Raising a lower bound with T1 and T2 operators, a few at a time: one C–C π bond and one Si–C σ bond of silylacetylene with its C2–Si bond stretched to 2.40 Å

Silylacetylene (C₂H₄Si, SMILES C#C[SiH3], with its heavy atoms numbered from the left), with its C2–Si bond stretched from 1.85 to 2.40 Å. Bond lengths in Å: C1–C2 1.20. We keep 4 electrons in 4 atom-centred combinations of RHF/def2-SVP orbitals, and freeze the other 26. They are 1 = sp(C2→Si), 2 = sp(Si→C2), 3 = p(C1), 4 = p(C2).

Let a_p and b_p remove an up and a down electron from orbital p, and E_pq = a_p†a_q + b_p†b_q. Then H = Σ h_pq E_pq + ½ Σ (pq|rs) (E_pq E_rs − δ_qr E_ps) is defined by these rounded integrals, with h_pq = h_qp and (pq|rs) = (qp|rs) = (rs|pq). Any others are set to zero. That can drop small repulsion integrals. With that and the rounding, this H is only a model of the active space. Energies are in millihartree.
h11 = −1763, h22 = −1011, h33 = −1189, h44 = −1558, h12 = −220, h34 = −159
(11|11) = 684, (11|22) = 318, (11|33) = 292, (11|44) = 562, (22|22) = 417, (22|33) = 163, (22|44) = 254, (33|33) = 619, (33|44) = 355, (44|44) = 625
(12|12) = 13, (13|13) = 4, (14|14) = 70, (24|24) = 3, (34|34) = 7
(11|12) = 14, (11|34) = −22, (22|12) = 12, (22|34) = −4, (33|12) = 6, (33|34) = −11, (44|12) = 7, (44|34) = −12
(13|14) = −11, (14|24) = 4

E₀ is the lowest energy of this finite-basis H for 4 electrons with total spin 0. ⟨H⟩ is linear in the moments γ_pq = ⟨E_pq⟩ and Γ(pq|rs) = ⟨E_pq E_rs⟩ − δ_qr γ_ps, the spin-free one- and two-electron reduced density matrices (RDMs). As H is real, we can take the state to be real, with γ_pq = γ_qp and Γ(pq|rs) = Γ(rs|pq) = Γ(qp|sr). Minimizing ⟨H⟩ over all values of the moments that meet a chosen set of necessary conditions is a semidefinite program, and gives a lower bound (the variational 2-RDM method, or bootstrap).

Our operators are the excitations E_pq, the triplet excitations M_pq = √6 b_p†a_q, the singlet pairs S_pq = b_q a_p + b_p a_q, the triplet pairs T_pq = √6 a_q a_p, the hole pairs S† and T†, and c_p = √2 a_p and c†. The square roots only clear fractions. Averaging a state over all directions of its spin leaves γ and Γ unchanged, so we always do so, for trial states too. Then γ and Γ determine the averages of our operators' products, through ⟨a_p†a_q⟩ = γ_pq/2, ⟨a_p†b_r†b_s a_q⟩ = [2Γ(pq|rs) + Γ(ps|rq)]/6 and ⟨a_p†a_r†a_s a_q⟩ = [Γ(pq|rs) − Γ(ps|rq)]/6, and the same with a and b exchanged.

The N-representability conditions that we impose are:
- Sum rules, two for the number of electrons and one for the total spin: Σ γ_pp = 4, Σ_r Γ(pq|rr) = 3γ_pq and Σ_r Γ(pr|rq) = 0.
- The square O†O has ⟨O†O⟩ ≥ 0 for every real combination O of the operators in a chosen basis, so that their moment matrix ⟨A†B⟩ is positive semidefinite. It has a block for each type of operator, and the constant 1 counts as type E. Complete blocks give the P (S, T), Q (S†, T†) and G (E, M) conditions.

For a cubic operator O, the three-body terms cancel in the anticommutator {O†, O} = O†O + OO†, which we take as its square. So ⟨{O†, O}⟩ ≥ 0 is one more condition on the same moments (Erdahl). Cubic operators in the basis get blocks of their own, with entries ⟨{A†, B}⟩. The blocks Ec and Ma hold the products E_pq c_r (spin 1/2) and M_pq a_r (spin 3/2), and if complete they give the T2 condition. Sc and Ta hold S_pq c_r (spin 1/2) and T_pq a_r (spin 3/2), and give T1. Not all are independent, as S_pq c_r + S_qr c_p + S_rp c_q = 0. As in the T2′ condition, block Ec can also take linear operators L′ and L″, through ⟨(O + L′)†(O + L′) + (O + L″)(O + L″)†⟩ ≥ 0.

This H is small enough to diagonalize, so we do that first. To make a trial state, we take the main kets of the exact lowest state, and optimize and round their amplitudes. This trial state, which we don't normalize, gives an upper bound. In its kets, pq creates the singlet pair a_p†b_q† + a_q†b_p†, and pp creates a_p†b_p†.
ψ = 100|11 34⟩ + 86|12 34⟩ + 81|11 33⟩ + 65|11 44⟩ + 61|12 44⟩ + 56|12 33⟩ + 39|22 34⟩ + 33|22 44⟩ + 23|22 33⟩ + 8|14 23⟩ − 6|33 44⟩
Its energy is U ≈ −4204.937, and its correlation energy, counted from the determinant of its most occupied natural orbitals, is 38. The orbitals hold 1.34, 0.66, 1.01 and 0.99 electrons. By the gap we mean U minus the lower bound, and by a gain or loss a rise or fall of the lower bound. We also use E₀ to judge our progress and decide when to stop.

We start with every linear and quadratic operator in the basis. The bound is then −4207.190.

At each step we look for single operators or small groups that would rule out the current minimizer, and shortlist them, mainly by cheap estimates that use ψ. We try each candidate by solving again, and keep the one that raises the bound most per operator. Those that we show or work through are picked afterwards: the winner, and a sample that favours large gains and violations. Choices are made before rounding, and ties or very near ties are broken arbitrarily. Gains, losses and computed bounds follow from the rounded gaps, so a very small gain or loss shows as zero. Moments, matrix entries, weights and other diagnostics are each rounded from unrounded values, so they can disagree in the last digits, or show as zero when small. Numbers are computed in floating point unless they are called proved. Proved bounds are rounded outwards, and the windows between them come from the printed numbers, as do percentages. By the minimizer we mean the optimal moments, taken near their analytic centre if they aren't unique.

The dual solution is a certificate: it writes ⟨H⟩ as the bound plus nonnegative terms, such as weighted squares. A term's slack is its value in ψ, so the slacks add up to the gap and show where the bound, or ψ, falls short. In a tight certificate, an operator's square can therefore have a large weight only if the operator nearly annihilates ψ. A certificate's split into squares isn't unique, so squares that we quote in different places can come from different splits. If a square averages to −v at the minimizer, forcing it up to zero should raise the bound by about kv²/2, where k is its stiffness. A new operator often gains more than that, since it allows other squares too. One extra solve gives the stiffness of every square: 1/k = gᵀ(∇²Φ)⁻¹g, where g is the gradient of that average with respect to the independent moments, and Φ = −μ Σ log det is the interior-point solver's barrier, summed over the blocks and scalar inequalities, at the central path's point with μ = gap/200.

Step 1. The gap is 2.253. We try 22 candidates, and show 9.
Terms with most slack, taking at most one from each block: the square of M44 + 0.81 M33 − 0.55 M43 − 0.45 M21 + … with weight 51 has 0.6; the square of E41 + 0.79 E32 − 0.46 E42 − 0.21 E23 + … with weight 46 has 0.6; the square of S11† + 0.76 S12† + 0.24 S22† + 0.14 S44† + … with weight 81 has 0.13.
The off-diagonal moments that lower the minimizer's energy most, relative to ψ, are Γ(13|14) = 0.035 (0.016 in ψ; coefficient −22 in ⟨H⟩, counting every term with this moment), Γ(14|14) = −0.017 (−0.013 in ψ; coefficient 70 in ⟨H⟩) and Γ(14|24) = −0.026 (−0.009 in ψ; coefficient 8 in ⟨H⟩).
add | lowest eigenvector of the enlarged matrix | eigenvalue −v | eigenvector's square in ψ | k | kv²/2 | gain
E13c2, E41c2, E42c1 | 0.8 E41c2 − 0.6 E42c1 − 0.05 E13c2 | −0.011 | 0.0082 | 8800 | 0.53 | 0.386
E41c2, E42c1 | 0.8 E41c2 − 0.6 E42c1 | −0.0070 | 0.0079 | 11000 | 0.27 | 0.218
M11a2, M23a4, M31a4 | 0.9 M23a4 + 0.5 M11a2 − 0.1 M31a4 | −0.012 | 0.0046 | 5300 | 0.38 | 0.817
M11a3, M31a2, M43a4 | 0.7 M43a4 − 0.7 M31a2 + 0.09 M11a3 | −0.011 | 0.0021 | 9100 | 0.55 | 0.876
M23a4 | M23a4 | −0.00052 | 0.0028 | 62000 | 0.008 | 0.022
S11c4, S44c3 | S44c3 + 0.08 S11c4 | −0.011 | 0.0050 | 2800 | 0.17 | 0.200
S22c1 | S22c1 | −0.00069 | 0.0038 | 35000 | 0.008 | 0.022
S22c1, S33c2 | S22c1 − 0.1 S33c2 | −0.012 | 0.0078 | 3700 | 0.27 | 0.501
S22c1, S33c2, S44c2 | 0.8 S22c1 − 0.4 S33c2 + 0.3 S44c2 | −0.022 | 0.0049 | 2100 | 0.51 | 0.633
We keep M11a3, M31a2 and M43a4.

Step 2. The gap is 1.377. We try 22 candidates, and show 11.
Slack in each block or other part of the certificate, leaving out any that rounds to zero: E 0.73, M 0.16, S 0.06, S† 0.13, T 0.08, T† 0.09, Ma 0.13.
Terms with most slack: the square of E23 − 0.84 E41 + 0.83 E14 − 0.81 E32 + … with weight 20 has 0.36; the square of M44 + 0.66 M22 − 0.65 M43 + 0.61 M33 + … with weight 18 has 0.14.
(a) For A = S22c1, B = S13c4 and C = S33c2,
⟨{A†, A}⟩ = 8 − 4γ11 − 8γ22 + 4Γ(11|22) + 4Γ(22|22) = −0.0005
⟨{A†, B}⟩ = −2Γ(23|24) = −0.005, ⟨{B†, B}⟩ = 4 − 2γ11 − 2γ33 − 2γ44 + 2Γ(11|33) + Γ(11|44) + 2Γ(13|31) + Γ(33|44) = 0.75
⟨{A†, C}⟩ = −4Γ(13|23) = 0.046, ⟨{B†, C}⟩ = 2Γ(13|42) = −0.84, ⟨{C†, C}⟩ = 8 − 4γ22 − 8γ33 + 4Γ(22|33) + 4Γ(33|33) = 1.19
So O = A − 0.2B − 0.2C has ⟨{O†, O}⟩ = −0.0065, against 0.0045 in ψ.
Adding S13c4, S22c1 and S33c2 would give the enlarged matrix the lowest eigenvalue −0.0066, whose eigenvector's square has stiffness 7700, which suggests a gain of 0.17. They gain 0.196, and separately they gain 0.000, 0.003 and 0.000.
(b) The minimizer has Γ(11|22) = 0.539 (0.535 in ψ) and Γ(23|32) = −0.357 (−0.363 in ψ; coefficient 0 in ⟨H⟩). For A = M21a3, B = M12a3, C = M11a3 and D = M22a4,
⟨{A†, A}⟩ = 3γ22 − 2Γ(11|22) + Γ(11|33) − Γ(12|21) − Γ(13|31) − 2Γ(22|33) − Γ(23|32) = 1.5150
⟨{A†, B}⟩ = −3Γ(12|12) = −0.9217, ⟨{B†, B}⟩ = 3γ11 − 2Γ(11|22) − 2Γ(11|33) − Γ(12|21) − Γ(13|31) + Γ(22|33) − Γ(23|32) = 1.259
⟨{A†, C}⟩ = 3γ12 − 3Γ(11|12) − 2Γ(12|33) − Γ(13|32) = −0.5826, ⟨{B†, C}⟩ = −3Γ(11|12) + Γ(12|33) − Γ(13|32) = −0.5870, ⟨{C†, C}⟩ = 3γ11 − 3Γ(11|11) − Γ(11|33) − 2Γ(13|31) = 1.518
⟨{A†, D}⟩ = Γ(12|34) − Γ(14|32) = 1.368, ⟨{B†, D}⟩ = −2Γ(12|43) − Γ(13|42) = −1.159, ⟨{C†, D}⟩ = 0, ⟨{D†, D}⟩ = 3γ22 − 3Γ(22|22) − Γ(22|44) − 2Γ(24|42) = 1.519
So O = A + 0.7B + 0.64C − 0.4D has ⟨{O†, O}⟩ = −0.011, against 0.0032 in ψ.
Adding M12a3, M21a3 and M22a4 would give eigenvalue −0.011 and stiffness 4900, so we expect 0.30. They gain 0.550, and separately they gain 0.054, 0.180 and 0.201.
Gains from other candidates: M11a4 → 0.178; M12a3, M12a4 and M41a2 → 0.557; M12a3 and M21a3 → 0.296; M12a3 and M22a4 → 0.304; M21a3 → 0.180; M21a4 → 0.170; M22a4 → 0.201; M41a2 → 0.175; S22c1 → 0.003.
We keep M22a4, which takes two electrons from sp(Si→C2) and p(C2) and puts one into sp(Si→C2). The new certificate has M22a4 in the square of M31a2 − 0.83 M43a4 − 0.08 M11a3 − 0.03 M22a4, with weight 90, and its cross terms with M22a4 supply −5.0 of the coefficient −8 of Γ(22|34) in ⟨H⟩.

Step 3. The gap is 1.176. We try 22 candidates, and show 7.
(a) The minimizer has Γ(44|44) = 0.330 (0.335 in ψ) and Γ(34|44) = 0.4634 (0.4664 in ψ; coefficient −24 in ⟨H⟩). For A = S44c3, B = S33c4 and C = S12c4,
⟨{A†, A}⟩ = 8 − 4γ33 − 8γ44 + 4Γ(33|44) + 4Γ(44|44) = 0.0012
⟨{A†, B}⟩ = 4γ34 − 4Γ(33|34) − 4Γ(34|44) = 0.0069, ⟨{B†, B}⟩ = 8 − 8γ33 − 4γ44 + 4Γ(33|33) + 4Γ(33|44) = 0.006
⟨{A†, C}⟩ = −2Γ(13|24) − 2Γ(14|23) = −0.07, ⟨{B†, C}⟩ = 4Γ(13|23) = −0.05, ⟨{C†, C}⟩ = 4 − 2γ11 − 2γ22 − 2γ44 + 2Γ(11|22) + Γ(11|44) + 2Γ(12|21) + Γ(22|44) = 2.14
So O = A − 0.6B + 0.02C has ⟨{O†, O}⟩ = −0.0057, against 0.0048 in ψ.
Adding S12c4, S33c4 and S44c3 would give eigenvalue −0.0044 and stiffness 9600, so we expect 0.093. They gain 0.085, though none of them helps alone.
(b) The minimizer has Γ(11|22) = 0.540 (0.535 in ψ) and Γ(12|34) = 0.935 (0.925 in ψ; coefficient 0 in ⟨H⟩). For A = M21a3, B = M12a3, C = M11a3 and D = M22a4,
⟨{A†, A}⟩ = 3γ22 − 2Γ(11|22) + Γ(11|33) − Γ(12|21) − Γ(13|31) − 2Γ(22|33) − Γ(23|32) = 1.5161
⟨{A†, B}⟩ = −3Γ(12|12) = −0.9246, ⟨{B†, B}⟩ = 3γ11 − 2Γ(11|22) − 2Γ(11|33) − Γ(12|21) − Γ(13|31) + Γ(22|33) − Γ(23|32) = 1.261
⟨{A†, C}⟩ = 3γ12 − 3Γ(11|12) − 2Γ(12|33) − Γ(13|32) = −0.5749, ⟨{B†, C}⟩ = −3Γ(11|12) + Γ(12|33) − Γ(13|32) = −0.5855, ⟨{C†, C}⟩ = 3γ11 − 3Γ(11|11) − Γ(11|33) − 2Γ(13|31) = 1.507
⟨{A†, D}⟩ = Γ(12|34) − Γ(14|32) = 1.3696, ⟨{B†, D}⟩ = −2Γ(12|43) − Γ(13|42) = −1.158, ⟨{C†, D}⟩ = 0, ⟨{D†, D}⟩ = 3γ22 − 3Γ(22|22) − Γ(22|44) − 2Γ(24|42) = 1.507
So O = A + 0.64B + 0.6C − 0.4D has ⟨{O†, O}⟩ = −0.010, against 0.0022 in ψ.
Adding M12a3 and M21a3 would give eigenvalue −0.010 and stiffness 3600, so we expect 0.18. They gain 0.349, and separately they gain 0.103 and 0.000.
Gains from other candidates: M12a3 → 0.103; M12a4, M21a4 and M33a4 → 0.448; M12a4 and M33a4 → 0.324; M33a4 → 0.131; M41a2 → 0.129.
We keep M12a3 and M21a3.

Step 4. The gap is 0.827. We try 22 candidates.
Terms with most slack: the square of E23 + 0.83 E13 − 0.55 E41 − 0.46 E24 + … with weight 37 has 0.23; the square of M22 + 0.77 M12 + 0.71 M33 + 0.64 M44 + … with weight 47 has 0.14.
As a check, we then solve for each operator not yet in block Ma, with these gains: M11a2 → 0.000; M11a4 → 0.195; M12a4 → 0.172; M13a4 → 0.000; M21a2 → 0.000; M21a4 → 0.138; M22a3 → 0.000; M23a4 → 0.000; M31a3 → 0.000; M31a4 → 0.000; M32a3 → 0.000; M32a4 → 0.000; M33a4 → 0.195; M41a2 → 0.153; M41a3 → 0.000; M41a4 → 0.000; M42a3 → 0.000; M42a4 → 0.000.
The best of these is also the best of our candidates. We keep M11a4, which takes two electrons from sp(C2→Si) and p(C2) and puts one into sp(C2→Si). To see why M22a4 and M11a4 go together, note that M22a4|12 34⟩ = −M11a4|12 34⟩ and M22a4|14 23⟩ = M11a4|12 34⟩. In ψ, |12 34⟩ and |14 23⟩ have amplitudes 86 and 8, so they cancel in M22a4 + 0.91 M11a4. Its square averages to 0.004 in ψ, against 1.5 for M22a4 alone. The new certificate has M11a4 in the square of M22a4 + 0.88 M11a4 + 0.18 M43a4 + 0.06 M11a3 + …, with weight 78, and its cross terms with M11a4 supply −34 of the coefficient −44 of Γ(11|34) in ⟨H⟩.

Step 5. The gap is 0.632. We try 20 candidates, and show 7.
Slack by part: E 0.39, M 0.09, S 0.05, S† 0.03, Ma 0.07.
(a) For A = S22c1 and B = S24c3,
⟨{A†, A}⟩ = 8 − 4γ11 − 8γ22 + 4Γ(11|22) + 4Γ(22|22) = 0.0005
⟨{A†, B}⟩ = 2Γ(13|24) = 0.040, ⟨{B†, B}⟩ = 4 − 2γ22 − 2γ33 − 2γ44 + Γ(22|33) + 2Γ(22|44) + 2Γ(24|42) + Γ(33|44) = 0.77
So O = A − 0.05B has ⟨{O†, O}⟩ = −0.0016, against 0.0027 in ψ.
Adding S22c1 and S24c3 would give eigenvalue −0.0016 and stiffness 10000, so we expect 0.013. They gain 0.011, though neither helps alone.
(b) The minimizer has γ44 = 0.988 (0.993 in ψ) and Γ(34|43) = 0.6539 (0.6512 in ψ; coefficient 7 in ⟨H⟩). For A = M43a4, B = M21a3, C = M12a3 and D = M21a4,
⟨{A†, A}⟩ = 3γ44 − Γ(33|44) − 2Γ(34|43) − 3Γ(44|44) = 0.0096
⟨{A†, B}⟩ = Γ(12|44) + 2Γ(14|42) = 0.0389, ⟨{B†, B}⟩ = 3γ22 − 2Γ(11|22) + Γ(11|33) − Γ(12|21) − Γ(13|31) − 2Γ(22|33) − Γ(23|32) = 1.518
⟨{A†, C}⟩ = Γ(12|44) + 2Γ(14|42) = 0.0389, ⟨{B†, C}⟩ = −3Γ(12|12) = −0.930, ⟨{C†, C}⟩ = 3γ11 − 2Γ(11|22) − 2Γ(11|33) − Γ(12|21) − Γ(13|31) + Γ(22|33) − Γ(23|32) = 1.270
⟨{A†, D}⟩ = −Γ(12|43) − 2Γ(13|42) = 0.0554, ⟨{B†, D}⟩ = Γ(11|34) − Γ(13|41) − 2Γ(22|34) − Γ(23|42) = 0.996, ⟨{C†, D}⟩ = 0, ⟨{D†, D}⟩ = 3γ22 − 2Γ(11|22) + Γ(11|44) − Γ(12|21) − Γ(14|41) − 2Γ(22|44) − Γ(24|42) = 1.266
So O = A − 0.4B − 0.3C + 0.26D has ⟨{O†, O}⟩ = −0.0037, against 0.0021 in ψ.
Adding M21a4 would give eigenvalue −0.0058 and stiffness 9000, so we expect 0.15. It gains 0.228.
Gains from other candidates: M12a4 → 0.168; M41a2 → 0.064; S22c1 and S33c1 → 0.000; S22c1 and S34c2 → 0.008; S22c1, S34c2 and S44c1 → 0.041.
We keep M21a4, which takes two electrons from sp(C2→Si) and p(C2) and puts one into sp(Si→C2).

Step 6. The gap is 0.404. We try 22 candidates, and show 11.
Terms with most slack: the square of E44 + 0.43 E11 + 0.35 E34 − 1.59 + … with weight 333 has 0.17; the square of M22 + 0.87 M12 + 0.75 M33 + 0.57 M44 + … with weight 36 has 0.05.
(a) The minimizer has Γ(14|41) = −0.693 (−0.697 in ψ; coefficient 70 in ⟨H⟩). For A = M41a2, B = M12a3, C = M21a3 and D = M21a4,
⟨{A†, A}⟩ = 3γ44 + Γ(11|22) − 2Γ(11|44) − Γ(12|21) − Γ(14|41) − 2Γ(22|44) − Γ(24|42) = 0.0026
⟨{A†, B}⟩ = 3Γ(13|14) = 0.0494, ⟨{B†, B}⟩ = 3γ11 − 2Γ(11|22) − 2Γ(11|33) − Γ(12|21) − Γ(13|31) + Γ(22|33) − Γ(23|32) = 1.277
⟨{A†, C}⟩ = −3Γ(23|24) = −0.0117, ⟨{B†, C}⟩ = −3Γ(12|12) = −0.933, ⟨{C†, C}⟩ = 3γ22 − 2Γ(11|22) + Γ(11|33) − Γ(12|21) − Γ(13|31) − 2Γ(22|33) − Γ(23|32) = 1.518
⟨{A†, D}⟩ = −3Γ(24|24) = 0.0150, ⟨{B†, D}⟩ = 0, ⟨{C†, D}⟩ = Γ(11|34) − Γ(13|41) − 2Γ(22|34) − Γ(23|42) = 0.981, ⟨{D†, D}⟩ = 3γ22 − 2Γ(11|22) + Γ(11|44) − Γ(12|21) − Γ(14|41) − 2Γ(22|44) − Γ(24|42) = 1.27
So O = A − 0.15B − 0.15C + 0.1D has ⟨{O†, O}⟩ = −0.0015, against 0.00081 in ψ.
Adding M41a2 would give eigenvalue −0.0027 and stiffness 23000, so we expect 0.084. It gains 0.111.
(b) For A = S22c1 and B = S44c2,
⟨{A†, A}⟩ = 8 − 4γ11 − 8γ22 + 4Γ(11|22) + 4Γ(22|22) = −0.0005
⟨{A†, B}⟩ = −4Γ(14|24) = 0.029, ⟨{B†, B}⟩ = 8 − 4γ22 − 8γ44 + 4Γ(22|44) + 4Γ(44|44) = 1.53
So O = A − 0.02B has ⟨{O†, O}⟩ = −0.0010, against 0.0030 in ψ.
Adding S22c1 and S44c2 would give eigenvalue −0.0011 and stiffness 6900, so we expect 0.004. They gain 0.004, and separately they gain 0.001 and 0.000.
(c) For A = S22c1 and B = S24c3,
⟨{A†, A}⟩ = 8 − 4γ11 − 8γ22 + 4Γ(11|22) + 4Γ(22|22) = −0.0005
⟨{A†, B}⟩ = 2Γ(13|24) = 0.039, ⟨{B†, B}⟩ = 4 − 2γ22 − 2γ33 − 2γ44 + Γ(22|33) + 2Γ(22|44) + 2Γ(24|42) + Γ(33|44) = 0.77
So O = A − 0.05B has ⟨{O†, O}⟩ = −0.0025, against 0.0027 in ψ.
Adding S22c1 and S24c3 would give eigenvalue −0.0025 and stiffness 8000, so we expect 0.025. They gain 0.020, and separately they gain 0.001 and 0.000.
Gains from other candidates: M12a4 → 0.056; M23a4 → 0.001; M23a4, M41a4 and M42a3 → 0.053; S12c4, S22c3 and S44c3 → 0.013; S22c1 and S23c4 → 0.014; S22c1 and S33c1 → 0.005; S22c1 and S33c2 → 0.008; S22c1 and S34c2 → 0.017.
We keep M41a2, which takes two electrons from sp(C2→Si) and sp(Si→C2) and puts one into p(C2).

Step 7. The gap is 0.293. We try 11 candidates, and show 7.
Terms with most slack: the square of E44 + 0.56 E11 − 0.35 E43 − 1.87 + … with weight 337 has 0.15.
add | eigenvector | −v | in ψ | k | kv²/2 | gain
M12a4 | 0.5 M41a2 + 0.5 M12a4 + 0.5 M11a4 + 0.4 M21a4 + … | −0.0014 | 0.00009 | 6600 | 0.006 | 0.016
M23a4, M41a4, M42a3 | M23a4 − 0.07 M42a3 + 0.06 M41a4 | −0.00074 | 0.0012 | 10000 | 0.003 | 0.003
M31a3, M32a4, M41a3, M42a3 | 0.8 M32a4 + 0.5 M42a3 − 0.3 M31a3 − 0.1 M41a3 | −0.0025 | 0.00058 | 4700 | 0.015 | 0.019
S11c3, S13c2, S22c3, S44c3 | 0.9 S44c3 + 0.4 S13c2 − 0.3 S22c3 + 0.3 S11c3 | −0.0011 | 0.00038 | 6400 | 0.004 | 0.005
S13c4, S33c1, S34c2, S44c1, S44c2 | 0.7 S33c1 − 0.5 S44c1 − 0.3 S34c2 − 0.2 S44c2 + … | −0.0046 | 0.00009 | 3100 | 0.033 | 0.083
S22c1, S33c1, S34c2 | S22c1 + 0.07 S34c2 − 0.07 S33c1 | −0.00077 | 0.0017 | 5500 | 0.002 | 0.002
S33c1, S34c2, S44c1, S44c2 | 0.8 S33c1 − 0.5 S44c1 − 0.3 S34c2 − 0.1 S44c2 | −0.0032 | 0.0010 | 2500 | 0.013 | 0.016
We keep S13c4, S33c1, S34c2, S44c1 and S44c2. Note that S33c1|11 33⟩ = S34c2|12 34⟩. These kets have amplitudes 81 and 86 in ψ, so they cancel in S33c1 − 0.94 S34c2. Its square averages to 0.36 in ψ, against 1.5 for S33c1 alone. The new certificate has S34c2 in the square of S33c1 − 0.72 S44c1 − 0.35 S34c2 − 0.25 S13c4 + …, with weight 29, and its cross terms with S34c2 supply 5.1 of the coefficient 8 of Γ(14|42) in ⟨H⟩.

Step 8. The gap is 0.210. We try 10 candidates, and show 7.
Slack by part: E 0.075, M 0.008, S 0.041, S† 0.056, Ma 0.025, Sc 0.005.
Terms with most slack: the square of E44 + 0.99 E11 − 0.57 E12 − 1.94 + … with weight 109 has 0.07; the square of S14† + 0.76 S13† + 0.64 S23† + 0.62 S24† with weight 26 has 0.036.
add | eigenvector | −v | in ψ | k | kv²/2 | gain
M12a4 | 0.6 M11a4 + 0.5 M12a4 + 0.4 M22a4 + 0.3 M21a4 + … | −0.00010 | 0.000023 | 290000 | 0.001 | 0.005
S23c4 | 0.6 S23c4 − 0.5 S33c1 + 0.5 S44c1 + 0.4 S34c2 + … | −0.00044 | 0.000078 | 60000 | 0.006 | 0.006
S14c3 | 0.6 S14c3 − 0.5 S33c1 + 0.4 S44c1 + 0.4 S44c2 + … | −0.0014 | 0.00009 | 7200 | 0.007 | 0.006
S22c1 | 0.8 S22c1 − 0.4 S44c1 + 0.3 S33c1 − 0.3 S13c4 + … | −0.00067 | 0.00011 | 22000 | 0.005 | 0.005
S24c3 | 0.6 S24c3 + 0.5 S33c1 − 0.5 S44c1 − 0.2 S13c4 + … | −0.00049 | 0.000091 | 50000 | 0.006 | 0.006
S33c2 | 0.5 S44c2 − 0.5 S33c2 + 0.5 S33c1 + 0.3 S13c4 + … | −0.00090 | 0.00016 | 13000 | 0.005 | 0.005
S34c1 | 0.5 S33c1 + 0.4 S13c4 + 0.4 S34c1 − 0.4 S44c1 + … | −0.0011 | 0.00009 | 13000 | 0.008 | 0.006
We keep S23c4, which takes three electrons from sp(Si→C2), p(C1) and p(C2).

Step 9. The gap is 0.204. We try 7 candidates, and show 4.
The minimizer has Γ(13|31) = −0.644 (−0.640 in ψ; coefficient 4 in ⟨H⟩). For A = S14c3, B = S13c4, C = S44c2 and D = S23c4,
⟨{A†, A}⟩ = 4 − 2γ11 − 2γ33 − 2γ44 + Γ(11|33) + 2Γ(11|44) + 2Γ(14|41) + Γ(33|44) = 0.56281
⟨{A†, B}⟩ = −2 + γ11 + γ33 + γ44 − Γ(11|33) − Γ(11|44) − Γ(13|31) − Γ(14|41) + Γ(34|43) = 0.64822, ⟨{B†, B}⟩ = 4 − 2γ11 − 2γ33 − 2γ44 + 2Γ(11|33) + Γ(11|44) + 2Γ(13|31) + Γ(33|44) = 0.76044
⟨{A†, C}⟩ = 2Γ(14|32) = −0.85713, ⟨{B†, C}⟩ = −2Γ(12|34) − 2Γ(14|32) = −0.99487, ⟨{C†, C}⟩ = 8 − 4γ22 − 8γ44 + 4Γ(22|44) + 4Γ(44|44) = 1.5302
⟨{A†, D}⟩ = γ12 − Γ(12|33) − Γ(12|44) − Γ(13|32) − Γ(14|42) = −0.00001, ⟨{B†, D}⟩ = −2γ12 + 2Γ(12|33) + Γ(12|44) + 2Γ(13|32) = −0.03627, ⟨{C†, D}⟩ = 2γ34 − 2Γ(22|34) − 2Γ(23|42) − 2Γ(34|44) = 0.34292, ⟨{D†, D}⟩ = 4 − 2γ22 − 2γ33 − 2γ44 + 2Γ(22|33) + Γ(22|44) + 2Γ(23|32) + Γ(33|44) = 0.5633
So O = A − 0.4B + 0.35C − 0.24D has ⟨{O†, O}⟩ = −0.00020, against 0.000035 in ψ.
Adding S14c3 would give eigenvalue −0.00025 and stiffness 52000, so we expect 0.002. It gains 0.006.
Gains from other candidates: M12a4 → 0.004; S22c1 → 0.004; S34c1 → 0.006.
We keep S14c3, which takes three electrons from sp(C2→Si), p(C1) and p(C2).

Step 10. The gap is 0.198. We try 8 candidates, and show 6.
The minimizer has Γ(13|24) = 0.019 (0.015 in ψ; coefficient 0 in ⟨H⟩). For A = S22c1, B = S33c1, C = S34c2 and D = S13c4,
⟨{A†, A}⟩ = 8 − 4γ11 − 8γ22 + 4Γ(11|22) + 4Γ(22|22) = 0.004518
⟨{A†, B}⟩ = 4Γ(23|23) = −0.032758, ⟨{B†, B}⟩ = 8 − 4γ11 − 8γ33 + 4Γ(11|33) + 4Γ(33|33) = 1.52987
⟨{A†, C}⟩ = −2Γ(13|24) − 2Γ(14|23) = −0.06673, ⟨{B†, C}⟩ = 2Γ(12|34) = 1.85212, ⟨{C†, C}⟩ = 4 − 2γ22 − 2γ33 − 2γ44 + Γ(22|33) + Γ(22|44) + 2Γ(33|44) + 2Γ(34|43) = 2.6196
⟨{A†, D}⟩ = −2Γ(23|24) = −0.00678, ⟨{B†, D}⟩ = 2γ34 + 2Γ(13|41) − 2Γ(33|34) = −0.33642, ⟨{C†, D}⟩ = γ12 − Γ(12|33) − Γ(13|32) + Γ(14|42) = 0.03661, ⟨{D†, D}⟩ = 4 − 2γ11 − 2γ33 − 2γ44 + 2Γ(11|33) + Γ(11|44) + 2Γ(13|31) + Γ(33|44) = 0.7613
So O = A − 0.243B + 0.2C − 0.11D has ⟨{O†, O}⟩ = −0.000051, against 0.00056 in ψ.
Adding S22c1 would give eigenvalue −0.00021 and stiffness 54000, so we expect 0.001. It gains 0.006.
Gains from other candidates: M12a4 → 0.003; S11c2 → 0.001; S11c2, S22c1 and S33c2 → 0.010; S11c2 and S33c2 → 0.004; S33c2 → 0.002.
We keep S22c1, which takes three electrons from sp(C2→Si) and sp(Si→C2).

With 17 operators added, the bound is −4205.129 and the gap is 0.192. We stop here, after trying two more steps and undoing them, because they gain little per operator. The first one's best candidate, M12a4, would gain only 0.003. Adding many operators at once and pruning them gives no better small group.

To judge what completing one block would gain, we can add up kv²/2 over the negative eigenvectors that it would have at the last minimizer:
block | lowest eigenvalue | Σ kv²/2 | gain
Ec | −0.0042 | 0.19 | 0.148
Ma | −0.000064 | <0.001 | 0.005
Sc | −0.000072 | <0.001 | 0.005
Ta | 0 | 0 | 0.000
Completing every cubic block would leave a gap of 0.043.

The sum-of-squares certificate for the conditions that we chose, rounded to rational numbers and verified in exact arithmetic, proves E₀ ≥ −4205.129. These are some of its main squares:
weight | operator | slack
90 | S11† + 0.98 S12† + 0.41 S22† + 0.17 S44† + … | 0.021
58 | M31a2 + 0.19 M11a4 − 0.18 M41a2 + 0.13 M22a4 + … | 0.009
42 | S23c4 − 0.69 S33c1 + 0.68 S44c1 + 0.55 S34c2 + … | 0.004
39 | M22a4 − 0.83 M21a3 + 0.63 M11a4 − 0.51 M12a3 + … | 0.009
24 | S22c1 + 0.85 S14c3 − 0.45 S33c1 − 0.39 S13c4 + … | 0.008
18 | M43a4 − 0.47 M21a3 − 0.37 M12a3 + 0.21 M41a2 + … | 0.001
Note that (S23c4)†|11 34⟩ = −0.5 (S34c2)†|11 34⟩. So this ket of ψ is annihilated by the adjoint of S23c4 + 0.5 S34c2. Its square averages to 0.0076 in ψ, against 0.56 for S23c4 alone.
Note that M22a4|12 34⟩ = M21a3|11 33⟩ and M22a4|14 23⟩ = −M21a3|11 33⟩. In ψ, |12 34⟩, |14 23⟩ and |11 33⟩ have amplitudes 86, 8 and 81, so they cancel in M22a4 − 0.96 M21a3. Its square averages to 0.29 in ψ, against 1.5 for M22a4 alone.
Note that S14c3|11 34⟩ = S13c4|11 34⟩. So this ket of ψ is annihilated by S14c3 − S13c4. Its square averages to 0.030 in ψ, against 0.56 for S14c3 alone.

With the trial state, we have proved −4205.129 ≤ E₀ ≤ −4204.936, a window of 0.193, or 0.51% of ψ's correlation energy. Our earlier diagonalization gave E₀ ≈ −4204.967, so the lower bound is off by 0.162 and the upper by 0.031.